How much do the electrons of U³⁸⁺ repel?

U³⁸⁺ (xenon-like uranium) has 54 electrons and a fixed nucleus, with H = Σᵢ(−½∇ᵢ² − 92/rᵢ) + W (continuum, nonrelativistic, atomic units), where W sums 1/rᵢⱼ over 1431 pairs. Bound ⟨W⟩ and ⟨Σ1/rᵢ⟩ in an exact ground state, of energy E.

Bounds are rounded outwards (lower ones down, upper ones up). The gap and percentages come from the printed numbers.

The Hartree–Fock determinant [Kr] 4d¹⁰ 4f⁸ ⁷F gives E ≤ −24878. So for any number t, a lower bound L on H + tW gives, in the ground state, t⟨W⟩ ≥ L − E ≥ L + 24878. Smearing the 54 electrons to Gaussians of width s lowers their repulsion, and their difference from a screening charge (charges q shaped like exp(−r²/a²)) has a positive Coulomb energy. Dropping that square gives Onsager's inequality W ≥ Σᵢu(rᵢ) − D, with u(r) = maxₛ[Σq erf(r/√(a² + s²))/r − 1/(√(2π)s)] and D = ΣΣqq′/√(π(a² + a′²)). That leaves independent electrons, whose lowest levels we add up. At t = 0, (q, a) = (1.7, 0.016), (5.6, 0.044), (15.3, 0.11), (31.1, 0.28) gives D ≤ 6583.81 (the unrounded sum of self-energies near 72.1, 284, 849, 1378 and cross terms near 229, 264, 213, 816, 693, 1785). At a few radii, with one term for each Gaussian and the smeared electron's self-energy last, adding the terms as rounded:

r | best s | u(r) | screened charge 92 − ru
0.01 | 0.011 | 91 + 137 + 156 + 125 − 36 = 473 | 87.3
0.02 | 0.014 | 69 + 129 + 154 + 125 − 28 = 449 | 83.0
0.05 | 0.023 | 33.6 + 94.7 + 144.1 + 123.6 − 17.3 = 378.7 | 73.1
0.1 | 0.036 | 17.0 + 55.3 + 119.1 + 119.3 − 11.1 = 299.6 | 62.0
0.2 | 0.063 | 8.5 + 28.0 + 74.5 + 105.1 − 6.3 = 209.8 | 50.0
0.5 | 0.16 | 3.40 + 11.20 + 30.59 + 60.44 − 2.49 = 103.14 | 40.4
1 | 0.41 | 1.70 + 5.60 + 15.29 + 30.96 − 0.97 = 52.58 | 39.4

Lower bounds on the filled levels of −½∇² − 92/r + u are 1s² −3775.40, 2s² −704.52, 2p⁶ −685.26, 3s² −218.07, 3p⁶ −208.42, 3d¹⁰ −190.05, 4s² −90.37, 4p⁶ −85.80, 4d¹⁰ −77.25, 4f⁸ −65.68, so E ≥ −18652.04 − 6583.81 ≥ −25236. That gap, 358 or 1.4% of the upper bound's size, gets divided by t, so t can't be small, while a large t distorts the atom.

The ground state's kinetic energy is |E| (virial theorem), so rescaling it gives the sharper 2|E| − t⟨W⟩ ≤ 2√(|E||L|). As |E| − √(|E||L|) grows with |E| here, 24878 may stand for |E|. The table shows both versions.

t | L | ⟨W⟩, plain | ⟨W⟩, rescaled
−1 | −32269 | ≤ 7391 | ≤ 6912
−0.95 | −31876 | ≤ 7367 | ≤ 6911
−0.7 | −29971 | ≤ 7276 | ≤ 6938
−0.5 | −28527 | ≤ 7298 | ≤ 7049
−0.3 | −27155 | ≤ 7590 | ≤ 7424
−0.15 | −26175 | ≤ 8647 | ≤ 8537
0.1 | −24635 | ≥ 2430 | ≥ 2435
0.2 | −24054 | ≥ 4120 | ≥ 4154
0.3 | −23493 | ≥ 4616 | ≥ 4682
0.5 | −22442 | ≥ 4872 | ≥ 4997
0.7 | −21505 | ≥ 4818 | ≥ 4994
1 | −20281 | ≥ 4597 | ≥ 4831

At t = −0.95, with u and D multiplied by 0.05, (q, a) = (1.9, 0.016), (6.8, 0.046), (17.8, 0.11), (27.4, 0.21) gives 0.05D ≤ 421.65 (the unrounded sum of self-energies near 4.50, 20.1, 57.5, 71.3 and cross terms near 15.0, 17.2, 13.9, 57.3, 48.9, 116) and, per electron, the lower bounds 1s² −4205.26, 2s² −1037.18, 2p⁶ −1036.01, 3s² −455.35, 3p⁶ −454.68, 3d¹⁰ −453.44, 4s² −254.17, 4p⁶ −253.79, 4d¹⁰ −253.10, 4f⁸ −252.19, so H + tW ≥ −31453.72 − 421.65 ≥ −31876. Hence ⟨W⟩ ≤ 2(24878 − √(24878 × 31876))/(−0.95) ≤ 6911.

At t = 0.5, with u and D multiplied by 1.5, (q, a) = (1.9, 0.017), (7, 0.05), (17.8, 0.14), (26.3, 0.41) gives 1.5D ≤ 8117.58 (the unrounded sum of self-energies near 127, 586, 1354, 1010 and cross terms near 426, 406, 206, 1419, 754, 1829) and, per electron, the lower bounds 1s² −3610.95, 2s² −584.11, 2p⁶ −557.33, 3s² −136.41, 3p⁶ −124.30, 3d¹⁰ −101.30, 4s² −35.05, 4p⁶ −30.26, 4d¹⁰ −21.60, 5s² −12.44, 5p⁶ −10.91, so H + tW ≥ −14323.72 − 8117.58 ≥ −22442. Hence ⟨W⟩ ≥ 2(24878 − √(24878 × 22442))/0.5 ≥ 4997.

So 4997 ≤ ⟨W⟩ ≤ 6911, around the determinant's 6377. The width is 30% of that value and 5.3 times the energy gap, and rescaling removed 20% of the plain interval. The virial theorem also gives 92⟨Σ1/rᵢ⟩ = ⟨W⟩ + 2|E|, so ⟨Σ1/rᵢ⟩ is between (4997 + 49756)/92 ≥ 595 and (6911 + 50472)/92 ≤ 624. The determinant has 2 × 91.4 + 2 × 21.7 + 6 × 21.7 + 2 × 8.6 + 6 × 8.5 + 10 × 8.5 + 2 × 4.1 + 6 × 4.0 + 10 × 3.9 + 8 × 3.7 ≈ 610, subshell by subshell. The ratio of repulsion to nuclear attraction, ⟨W⟩/(⟨W⟩ + 2|E|), lies between 0.090 and 0.122.